A spin-7 Bose gas with collision energies 9, 2, 3, 4, 6, 5, 0, 1: bounds for all particle numbers

N bosons of spin f = 7 share one spatial mode, so each has 15 states. With n_F the number of pairs of total spin F = 0, 2, 4, 6, 8, 10, 12, 14,
H = 9 n₀ + 2 n₂ + 3 n₄ + 4 n₆ + 6 n₈ + 5 n₁₀ + n₁₄.
Bound the ground-state energy E_N for every N, and the energy per pair e = lim 2E_N/N².

Bounds are rounded outwards (lower ones down, upper ones up), and the certificate's constant and x_F terms down. Gaps and percentages come from the printed numbers.

The energy per pair is linear in the fractions x_F of pairs with each F, and any condensate bounds it from above. In one Zeeman state the x_F are squared Clebsch–Gordan coefficients, and the energies are about 1 for |7⟩, 0.5185 for |6⟩, 2.126 for |5⟩, 2.876 for |4⟩, 2.772 for |3⟩, 2.631 for |2⟩, 2.475 for |1⟩ and 2.911 for |0⟩. The lowest has x = (0, 0, 0, 0, 0, 0, 13/27, 14/27) and the energy 14/27. Among all superpositions of two Zeeman states, the following have the two lowest interior minima. The state √p |7⟩ + √(1 − p) |4⟩ has at most p² + 2.8761 (1 − p)² + (4/9) p(1 − p), which is at most 0.824 at p = 0.773. The state √p |7⟩ + √(1 − p) |5⟩ has at most p² + 2.1262 (1 − p)² + (26/27) p(1 − p), which is at most 0.876 at p = 19/25. A search over all 15 amplitudes finds nothing below the best of these, so e ≤ 0.519, with x ≈ (0, 0, 0, 0, 0, 0, 0.481, 0.519).

For k = 1, …, 14, the rank-k multipole's square, N + 2 Σ R_k(F) n_F with the 6j symbol R_k(F) = 15{7 7 F; 7 7 k}, isn't negative. So G_k = Σ R_k(F) x_F ≥ −1/(N − 1), which tends to 0. Minimizing over the x_F under such conditions bounds e from below. Start from e ≥ 0 at x₁₂ = 1, and each time impose the violated one that gains most. Bounds come from the unrounded minima.
1. G₃ = (−18564 x₀ − 12867 x₂ − 2549 x₄ + 6405 x₆ + 7890 x₈ + 81 x₁₀ − 8567 x₁₂ + 8281 x₁₄)/18564 is −0.461 there. Imposing G₃ ≥ 0 gives e ≥ 0.508, at x₁₂ ≈ 0.492 and x₁₄ ≈ 0.508. In its place, G₄ (which was −0.18) would give 0.410 and G₂ (which was −0.27) would give 0.285.
All 14 now hold. As Σ x_F = 1,
9 x₀ + 2 x₂ + 3 x₄ + 4 x₆ + 6 x₈ + 5 x₁₀ + x₁₄ ≥ 0.5076 + 1.1 G₃ + 9.5924 x₀ + 2.2548 x₂ + 2.6434 x₄ + 3.1128 x₆ + 5.0248 x₈ + 4.4876 x₁₀,
so for every N, 0.5076 N(N − 1) − 1.1 N ≤ 2E_N ≤ (14/27) N(N − 1). This certificate is rounded. The unrounded one, which isn't printed, proves the stronger 0.508.

Unrounded, the best condensate has, for k ≤ 8, G₁ ≈ 0.64, G₂ ≈ 0.22, G₃ ≈ 0.0091, G₄ ≈ 0.047, G₅ ≈ 0.17, G₆ ≈ 0.22, G₇ ≈ 0.18, G₈ ≈ 0.11. With its energy rounded up to 0.519, the excess of 0.0114 over 0.5076 comes from the certificate's terms (multiplier times value in the unrounded state), led by 1.1·0.00910 for G₃ (88%). The other 12% is rounding.

Any q of the bosons have at least the q-particle ground energy, so that energy per pair also bounds e. It can be taken for the plain H, or after subtracting the best multiples of the G_k.
q | levels | e ≥, plain | e ≥, with G_k | gap | time
2 | 8 | 0.000 | 0.508 | 0.49% | 1 ms
3 | 32 | 0.259 | 0.508 | 0.49% | 40 ms
4 | 126 | 0.345 | 0.508 | 0.49% | 90 ms
Gaps are shares of 167/60 − 0.519, the gain over the mean pair energy. So 0.508 ≤ e ≤ 0.519, with the lower bound from the unrounded certificate. With the energy capped at that upper bound, the linear program proves that the optimal condensate has x₀ ≤ 0.001 and a spin per boson, √(56 G₁), of 5.95 to 6.01.

At finite N, the bounds on E_N are:
N | ≥ (same certificate) | ≥ (linear program at this N) | ≤ (diagonalization) | ≤ (condensate)
4 | 0.8 | 0.8 | 2.1 | 3.2
5 | 2.3 | 2.3 | 3.9 | 5.2
6 | 4.3 | 4.3 | 6.3 | 7.8
8 | 9.8 | 9.8 | 12.5 | 14.6